Barta's bound for the XXZ model on a 10-site fragment of the triangular lattice

For 10 spins 1/2, H = Σ (−SᵢˣSⱼˣ − SᵢʸSⱼʸ + 2 SᵢᶻSⱼᶻ) over 13 bonds: 1–2, 1–3, 2–3, 3–4, 4–5, 4–6, 5–6, 5–7, 6–7, 7–8, 8–9, 8–10, 9–10. Bound the lowest energy E with total Sᶻ = 0, and the step from E to the lowest energy with Sᶻ = 1.

Bounds are rounded outwards (lower ones down, upper ones up) unless marked “about”, and the stars' minima are rounded down. Errors and the step's range come from the printed bounds.

Every exchange element is −1/2, though the graph has odd loops, so E ≥ min Hψ/ψ for any ψ > 0 on the 252 configurations with 5 spins down. If a counts antiparallel bonds, ψ = 1 has Hψ/ψ = 6.5 − 1.5a. As a is at most 10 and averages 13×2×5×5/(10×9) = 65/9, −8.5 ≤ E ≤ −4.333.

Take ψ = tᵃ with t = 1.58. Exchanging an antiparallel bond's spins adds −½t^(the change in a) to the diagonal energy. The worst configuration at each a:
a | configurations | down spins of the worst | Hψ/ψ
10 | 8 | {1,3,5,6,8} | −3.5 − ½(1 + 3t⁻¹ + 5t⁻² + t⁻⁴) ≥ −6.032
9 | 56 | {1,3,5,7,9} | −2.5 − ½(7 + 2t⁻¹) ≥ −6.633
8 | 64 | {1,3,5,7,8} | −1.5 − ½(t² + 2t + 4 + t⁻¹) ≥ −6.645
7 | 52 | {1,2,5,7,8} | −0.5 − ½(2t² + 4t + 1) ≥ −6.657
6 | 32 | {1,5,6,7,8} | 0.5 − ½(2t² + 3t + 1) ≥ −4.867
5 | 16 | {1,2,5,6,7} | 1.5 − ½(t⁴ + 2t² + 2t) ≥ −5.693
4 | 16 | {1,4,5,6,7} | 2.5 − ½(t⁴ + t² + 1 + t⁻¹) ≥ −2.681
3 | 8 | {3…7} | 3.5 − ½(t⁴ + 2t) ≥ −1.197
So E ≥ −6.657. Raising t worsens the row a = 7, and lowering it a = 9. Numerically, those values of a hold 5.3% and 61% of the true state's weight.

For comparison, a star of d bonds with Sᶻ = m has its lowest level at −Δ/4 − ½√((d+1)²/4 + (Δ² − 1)m²) if |m| ≤ (d − 1)/2, where Δ = 2 is the zz coupling. Its polarized states, at Δd/4, lie higher. H is half the sum of the stars of 2 and 3 bonds around every site, with the minima −0.5 − ½√(1.5² + 3×0.5²) and −0.5 − ½√(2² + 3×1²), so E ≥ ½(−4×1.367 − 6×1.823) = −8.203.

The eigenvector certifies −6.17273 ≤ E ≤ −6.17272. Barta's and Rayleigh's bounds, each optimized, with parameters counted after symmetry and errors relative to that upper end:
  tᵃ (1 parameter): −6.635 (7.5%) and −6.054 (1.9%)
  a factor per bond (5 parameters): −6.519 (5.6%) and −6.118 (0.89%)
  + pairs at distance 2 (8 parameters): −6.238 (1.1%) and −6.1645 (0.13%)
  + all pairs (10 parameters): −6.206 (0.54%) and −6.1705 (0.036%)
Rayleigh's best t is about 1.717, and at its unrounded value Barta's bound is about −7.5.

With 4 spins down, such functions give [−6.129, −6.05697]. So by them alone the step lies between −6.129 + 6.1705 = 0.0415 and −6.05697 + 6.206 = 0.14903. That sector's eigenvector certifies [−6.05793, −6.05792], and the two eigenvectors narrow the difference to [0.11479, 0.11481].